Testing whether energies add for a three-term power-law potential in three dimensions

(a) A particle in three dimensions has H = −∇² + V with V = 4r³ + r/2 − 2/r (ħ²/2m = 1). E₀ is its lowest energy with angular momentum ℓ = 1. Writing ψ = rYf(r), with Y a spherical harmonic, makes f a radial function in 5 dimensions, with ∇²f = f″ + 4f′/r and weight r⁴. Let e₁ and e₂ be the corresponding energies with V replaced by V₁ = 4r³ and by V₂ = r/2 − 2/r. Prove or refute the claim E₀ ≥ e₁ + e₂.
(b) As in (a), with V = 4r³ + r/2 − 16/r and V₂ = r/2 − 16/r.

Bounds are rounded outwards (lower ones down, upper ones up). Percentages and bounds on e₁ + e₂ come from the rounded numbers as printed.

(a) Adding the two Hamiltonians counts the kinetic energy twice, so the claim is not automatic. For real W(r), integrating ‖f′ + Wf‖² by parts gives H = A†A + U, with A = d/dr + W and U = V + div W − W², where div W = W′ + 4W/r (it is enough to treat f that vanish near r = 0). As A†A ≥ 0, H ≥ inf U, and a number lies under U if the difference can be written with no negative term.

For V₁. With W = ar, U = 4r³ − a²r² + 5a, and inf U is largest near a = 2.46. For W = 5r/2,
  div W = 25/2 and W² = 25r²/4
  U = 4r³ − 25r²/4 + 25/2
  U − 51/5 = 4r³ − 25r²/4 + 23/10 = 4r(r − 1)² + (7/4)(r − 8/7)² + 1/70 ≥ 0
so e₁ ≥ 51/5 = 10.2.

For V₂. With W = a, U = r/2 − a² + (4a − 2)/r, and inf U is largest near a = 1.00. For W = 1,
  div W = 4/r and W² = 1
  U = r/2 − 1 + 2/r
  r(U − 1) = r²/2 − 2r + 2 = (1/2)(r − 2)² ≥ 0
so e₂ ≥ 1.

For V. The state f = e^(−a²r²/2) has ⟨rⁿ⁺²⟩/⟨rⁿ⟩ = (n + 5)/(2a²) and ⟨r⟩ = 8/(3√π·a), and kinetic energy 5a²/2. So ⟨H⟩ = 5a²/2 + 32/(√π·a³) + 4/(3√π·a) − 8a/(3√π), which has a minimum near a = 1.69, and a = 5/3 gives E₀ ≤ 125/18 + 864/(125√π) + 4/(5√π) − 40/(9√π) < 8.79.

So E₀ ≤ 8.79 < 11.20 ≤ e₁ + e₂, and the claim is false. Numerically (uncertified) e₁ ≈ 10.781, e₂ ≈ 1.203 and E₀ ≈ 8.778, so the sum is off by 45% of the kinetic energy (7.12).

(b) For V₁. With W = ar, U = 4r³ − a²r² + 5a, and inf U is largest near a = 2.46. For W = 5r/2,
  div W = 25/2 and W² = 25r²/4
  U = 4r³ − 25r²/4 + 25/2
  U − 51/5 = 4r³ − 25r²/4 + 23/10 = 4r(r − 1)² + (7/4)(r − 8/7)² + 1/70 ≥ 0
so e₁ ≥ 51/5 = 10.2.

For V₂. With W = a, U = r/2 − a² + (4a − 16)/r, and inf U is largest near a = 4.03. For W = 81/20,
  div W = 81/(5r) and W² = 6561/400
  U = r/2 − 6561/400 + 1/(5r)
  r(U + 789/50) = r²/2 − 249r/400 + 1/5 = (1/2)(r − 5/8)² + r/400 + 3/640 ≥ 0
so e₂ ≥ −789/50 = −15.78.

For V. The state f = e^(−ar) has ⟨rⁿ⁺¹⟩/⟨rⁿ⟩ = (n + 5)/(2a), and kinetic energy a². So ⟨H⟩ = a² + 105/a³ + 5/(4a) − 8a, which has a minimum near a = 4.44, and a = 9/2 gives E₀ ≤ 81/4 + 280/243 + 5/18 − 36 = −13919/972 < −14.31.

So E₀ ≤ −14.31 < −5.58 ≤ e₁ + e₂, and the claim is false. Numerically (uncertified) e₁ ≈ 10.781, e₂ ≈ −15.689 and E₀ ≈ −14.428, so the sum is off by 49% of the kinetic energy (19.3).